Zero-point energy of ³¹P¹²⁷I from local energies

The ³Σ⁻ state of ³¹P¹²⁷I, not rotating and with electron spin ignored, is modelled in cm⁻¹ on the whole line by

H = −1.327 d²/dx² + V, V = 24810y² − 500y³ + 900y⁴, y = 1 − e⁻ˣ < 1.

Here x = 1.4(r − 2.399) for a bond length r in Å, and the reduced mass 24.897 u gives the kinetic coefficient K = 1.327. V was fitted to CCSD(T)/def2-TZVPP energies from 2.18 to 2.72 Å (rms error 0.5 cm⁻¹ about its unrounded minimum) and made to keep a single well outside that range; the rounded numbers define H.

Enclose the lowest eigenvalue E₀, and test the spectroscopic formulas for ³¹P¹²⁷I against it. All claims are about this model, not about experiment.

Bounds, including any figure marked "at least", are rounded outwards (lower ones down, upper ones up). Slacks and percentages come from the printed numbers.

Expanding, V = 24810(x² − 1.02x³ + 0.6498x⁴ + …). Perturbation theory then gives levels Y₀₀ + ωₑ(v + ½) − ωₑxₑ(v + ½)², with ωₑ = 2√(1.327·24810) = 362.893207, ωₑxₑ = 1.295919 and Dunham's constant Y₀₀ = 0.021277.

A Morse curve D(y − η)² has levels (2v + 1)√(KD)(1 − η) − K(v + ½)². With D = 24745 and η = 2.5×10⁻⁵, V minus that curve is about −1.547×10⁻⁵ + 1.237y + 65y² − 500y³ + 900y⁴, which is at least −0.006 (lowest at y = −0.009). So

E₀ ≥ √(1.327·24745)·0.999975 − 1.327/4 − 0.006 ≥ 180.86.

For A = d/dx + W(y), H = K A†A + U with U = V − KW² + K(1 − y)dW/dy, so E₀ ≥ min U. A linear W repeats the Morse comparison. A term wy² in W would cancel the −500y³ at w ≈ −1.38, and keeps U bounded below for |w| < √(900/1.327) = 26.0. Take

W = −0.51007 + 136.76y − 1.38y²,
U ≈ 181.1353 − 0.007502y − 7.482y² + 0.8862y³ + 897.5y⁴.

U has minima 181.1199 at y = −0.065 and 181.1194 at y = 0.064, so E₀ ≥ 181.119. That removes 91% of the Morse bound's slack. It is still 0.025 under the best upper bound below, 181.1437880. In an uncertified grid solution the discarded K⟨A†A⟩ accounts for under 10⁻⁵ cm⁻¹, and the rest is the mean of U above the bound.

From above, take φ = exp(−136.28x − 136.8e⁻ˣ). Integrating by parts, 273.6⟨yⁿ⁺¹⟩ = (1.04 − n)⟨yⁿ⟩ + n⟨yⁿ⁻¹⟩, so ⟨y⟩ = 0.003801, ⟨y²⟩ = 0.0036555265, ⟨y³⟩ = 1.496×10⁻⁵ and ⟨y⁴⟩ = 3.9975×10⁻⁵. The kinetic energy is 1.327·136.28/2, and

E₀ ≤ ⟨H⟩ ≈ 90.421780 + 90.693612 − 0.007480 + 0.035978, at most 181.14390.

The local energy Hφ/φ ≈ 181.175 + 7.261y − 23.8y² − 500y³ + 900y⁴ has variance σ² = 0.094797. Also V ≥ 24700y², which puts E₁ above 540.1. Temple's inequality, E₀ ≥ ⟨H⟩ − σ²/(E₁ − ⟨H⟩), then lowers ⟨H⟩ by 0.094797/(540.1 − 181.14390) ≈ 0.000264, to E₀ ≥ 181.14362.

Now multiply φ by a polynomial F(y). Any positive ψ gives Barta's bound E₀ ≥ min Hψ/ψ, which is the factorization with W = −ψ′/ψ; a linear program chooses F for it. Temple's bound uses the F of lowest energy (Ritz's). Each slack is the distance below 181.1437880, relative to the anharmonic shift |E₀ − ωₑ/2| = 0.303.

degree ≤ | Barta | slack | Temple | slack | Ritz (upper) | time
0 | 170.89 | 3380% | 181.14362 | 0.055% | 181.14390 | 200 ms
2 | 180.72 | 140% | 181.14362 | 0.055% | 181.143862 | 400 ms
4 | 181.126 | 5.9% | 181.1437879 | 3.3×10⁻⁵% | 181.1437880 | 500 ms
6 | 181.143706 | 0.027% | 181.1437879 | 3.3×10⁻⁵% | 181.1437880 | 800 ms
8 | 181.1437853 | 0.00089% | 181.1437879 | 3.3×10⁻⁵% | 181.1437880 | 1.2 s

Barta's certificate for degree ≤ 4 is F = 1 − 0.00992y + 0.016y² + 0.471y³ + 0.17y⁴. Its local energy dips to 2794 at y = −1.866, 181.1267 at y = −0.056 and 181.1267 at y = 0.055, while φ has an rms width of 0.060 in y. Sturm's theorem shows that neither F nor (H − 181.126)(Fφ)/φ has a root with y ≤ 1.

Barta's bound passes Temple's for φ alone at degree 6. For ³¹P¹²⁷I the best enclosure is 181.1437879 ≤ E₀ ≤ 181.1437880 cm⁻¹. Hence ωₑ/2 = 181.447 is too high by at least 0.30, ωₑ/2 − ωₑxₑ/4 = 181.1226 is too low by at least 0.021 and ωₑ/2 − ωₑxₑ/4 + Y₀₀ = 181.143901 is too high by at least 0.00011.

Gaps and ratios use the printed bounds unless stated. Intermediate decimals and uncertified values are each rounded from full precision. The final lower bound is the table's at degree 4, and the worked certificates are lower rungs.